Flux 0 or π in the attractive Hubbard model on the two-leg ladder

Spin-½ electrons move on an infinite one-dimensional lattice with sites A and B in each cell. Each cell's bonds, with the far end's cell offset in brackets, are of two types:
  α (legs): A–A(1), B–B(1), with t = 1
  β (rungs): A–B, with t = 2
Each site has three bonds.

  H = −Σ_bonds t T_ij + Σ_sites U d_i,

with T_ij = Σ_σ (c†_iσ c_jσ + h.c.), n_i = n_i↑ + n_i↓ and d_i = n_i↑ n_i↓. Here U = −2. In a second model t has the opposite sign on B–B(1) and A–B, in every cell. Which has the lower ground-state energy per site e, at n = 1/4, 1/2, 3/4, 1 and 5/4 electrons per site?

Bounds are rounded outwards (lower ones down, upper ones up). Gaps come from the printed numbers.

Only the product of signs around a ring matters. The mean diagonal element of the k-th power of the matrix −t_ij sums closed walks of k steps. For k = 2 to 6 it is 6, 0, 70, 0 and 924 in the first model, and 6, 0, 38, 0 and 252 in the second, so rings of four sites tell them apart.

Lower bounds come from Anderson's argument. In a symmetry-averaged state equivalent terms have equal means, so one cell of H − μ Σ n_i has the same mean as any cluster operator h with the same total coefficient for each type of term. That mean is at least the lowest level of h over all particle numbers. All sites are equivalent. In the second model the symmetries may change signs of c, so within a type a hopping on a reversed bond counts with a minus sign. The coefficients are optimized on the sites A0 B0 A1 B1, and then on A0 B0 A1 B1 A2 B2 A3 B3, there with T_ij and S_i·S_j allowed on further pairs (S_i the spin at i), in 8 s a point. Sites are named by position, so B1 is site B of cell 1. Upper bounds are from matrix-product states of bond dimension up to 56. The gap between the two is given relative to the energy that the upper bound gains over uncorrelated sites, filled at random so as to minimize just the on-site terms.

For the first model at n = 3/4, with sites numbered from 1 as listed, the coefficients on four sites, at μ = −1.05, round to
  h = −2(T_13 + T_24)/2 − 2(T_12 + T_34)/2 − 4(d_1 + d_2 + d_3 + d_4)/4 + 2.1(n_1 + n_2 + n_3 + n_4)/4.
With 0, 1, 2, … electrons the lowest levels are about 0.00, −1.48, −3.243, −2.98, −3.241, −2.93, −3.14, −1.33, 0.20. The proved minimum gives e ≥ [−3.2430 − 1.05 × 1.5]/2 = −2.409.

For the second, the coefficients on four sites, at μ = −3.35, round to
  h = −T_13 + T_24 + 2(T_12 + T_34)/2 − 2(d_1 + d_3)/2 − 2(d_2 + d_4)/2 + 3.35(n_1 + n_3)/2 + 3.35(n_2 + n_4)/2.
The levels are about 0.000, 0.26, −0.022, 0.23, −0.023, 2.58, 4.68, 7.31, 9.40. The proved minimum gives e ≥ [−0.0233 − 3.35 × 1.5]/2 ≥ −2.525. A separate certificate, not shown, has less rounded coefficients, and its own minimum over all particle numbers gives −2.524.

The table's other lower bounds, including all those on 8 sites, come from separate certificates that are not shown. Unless stated otherwise, what follows uses the better lower bound in each row.
n | model | lower bound, 4 sites | lower bound, 8 sites | upper bound | uncorrelated sites | gap
1/4 | first | −1.074 | −1.041 | −0.991 | −0.250 | 6.7%
1/4 | second | −0.844 | −0.798 | −0.774 | −0.250 | 4.6%
1/2 | first | −2.147 | −1.855 | −1.783 | −0.500 | 5.6%
1/2 | second | −1.687 | −1.590 | −1.531 | −0.500 | 5.7%
3/4 | first | −2.409 | −2.323 | −2.271 | −0.750 | 3.4%
3/4 | second | −2.524 | −2.329 | −2.260 | −0.750 | 4.6%
1 | first | −2.671 | −2.590 | −2.576 | −1.000 | 0.89%
1 | second | −3.362 | −2.989 | −2.971 | −1.000 | 0.91%
5/4 | first | −2.909 | −2.823 | −2.771 | −1.250 | 3.4%
5/4 | second | −3.024 | −2.829 | −2.760 | −1.250 | 4.6%

The second energy minus the first lies, at
  n = 1/4: between −0.798 + 0.991 = 0.193 and −0.774 + 1.041 = 0.267, so the first model is lower.
  n = 1/2: between −1.590 + 1.783 = 0.193 and −1.531 + 1.855 = 0.324, so the first model is lower.
  n = 3/4: between −2.329 + 2.271 = −0.058 and −2.260 + 2.323 = 0.063, so these bounds do not decide. The trial energies differ by 0.011.
  n = 1: between −2.989 + 2.576 = −0.413 and −2.971 + 2.590 = −0.381, so the second model is lower.
  n = 5/4: between −2.829 + 2.771 = −0.058 and −2.760 + 2.823 = 0.063, so these bounds do not decide. The trial energies differ by 0.011.
The 4-site bounds already decide n = 1/4, 1/2 and 1. By continuity the two energies cross between n = 1/2 and 1.